A one-dimensional mixture of three Bose gases with contact repulsion

Spinless particles fill an infinite line, with ħ = 1, total density 1 and pair potentials λc δ(x − x′). We bound the ground-state energy per particle, E, at λ = 0.02, 0.2, 0.5 and 5.

Species | Density | Mass | c with A | c with B | c with C
A (boson) | 0.5 | 1 | 3 | 2 | 2
B (boson) | 0.4 | 1 | 2 | 4 | 2
C (boson) | 0.1 | 1 | 2 | 2 | 4

Bounds on E and e(γ) are rounded outwards (lower ones down, upper ones up). Gaps come from the printed numbers.

A Lieb–Liniger gas of density n, inverse mass μ and coupling g has the energy density μn³e(γ)/2, with γ = g/(μn). Here e rises from γ at weak coupling to π²/3, and is enclosed from its integral equation, at the unrounded γ. The lowest state of any symmetry is bosonic, so this is a lower bound for any set of species that share μ and g. Split H into such pieces, where the μ's of those that hold a species add to at most its 1/mass, and the g's of those that hold a pair to at most its λc. The pieces' energies add to a lower bound.

λ | Piece | n | μ | g | γ | e(γ) ≥ | Energy
0.02 | ABC | 1 | 0.65 | 0.04 | 0.0615 | 0.055305 | 0.017974
0.02 | A | 0.5 | 0.35 | 0.02 | 0.114 | 0.098734 | 0.002160
0.02 | B | 0.4 | 0.35 | 0.04 | 0.286 | 0.22615 | 0.002533
0.02 | C | 0.1 | 0.35 | 0.04 | 1.14 | 0.70716 | 0.000124
So E ≥ 0.02279.
0.2 | ABC | 1 | 0.7 | 0.4 | 0.571 | 0.4090 | 0.14315
0.2 | A | 0.5 | 0.3 | 0.2 | 1.33 | 0.7923 | 0.01486
0.2 | B | 0.4 | 0.3 | 0.4 | 3.33 | 1.435 | 0.01378
0.2 | C | 0.1 | 0.3 | 0.4 | 13.3 | 2.501 | 0.00038
So E ≥ 0.1721.
0.5 | ABC | 1 | 0.76 | 1 | 1.32 | 0.7847 | 0.2982
0.5 | A | 0.5 | 0.24 | 0.5 | 4.17 | 1.618 | 0.0243
0.5 | B | 0.4 | 0.24 | 1 | 10.4 | 2.339 | 0.0180
0.5 | C | 0.1 | 0.24 | 1 | 41.7 | 2.996 | 0.0004
So E ≥ 0.340.
5 | ABC | 1 | 1 | 10 | 10.0 | 2.310 | 1.1550
So E ≥ 1.155. Unused coupling: AA 5, BB 10, CC 10.

From above, a group of species shares one Lieb–Liniger wavefunction, with μ averaged over its particles and g over its pairs. Groups that overlap are independent, and add the mean field λc n n′ for each two of their species.

λ | Group | n | μ | g | γ | e(γ) ≤ | Energy
0.02 | ABC | 1 | 1 | 0.0518 | 0.0518 | 0.04698 | 0.023490
So E ≤ 0.02349.
0.2 | ABC | 1 | 1 | 0.518 | 0.518 | 0.3770 | 0.18850
So E ≤ 0.1885.
0.5 | ABC | 1 | 1 | 1.295 | 1.30 | 0.7758 | 0.3879
So E ≤ 0.388.
5 | ABC | 1 | 1 | 12.95 | 13.0 | 2.484 | 1.2420
So E ≤ 1.242.

Method | λ = 0.02 | λ = 0.2 | λ = 0.5 | λ = 5
E ≥, pieces of one species (0.03 s per λ) | 0.01199 | 0.0805 | 0.142 | 0.279
E ≥, pieces of up to two species (0.06 s) | 0.02175 | 0.1608 | 0.309 | 0.870
E ≥, pieces of up to three species (0.06 s) | 0.02279 | 0.1721 | 0.340 | 1.155
E ≤, all independent | 0.02360 | 0.1966 | 0.433 | 3.180
E ≤, one group | 0.02349 | 0.1885 | 0.388 | 1.242
E ≤, all apart | 0.03106 | 0.2397 | 0.477 | 1.324
E ≤, best grouping | 0.02349 | 0.1885 | 0.388 | 1.242
best gap/upper bound | 3.0% | 8.7% | 12% | 7.0%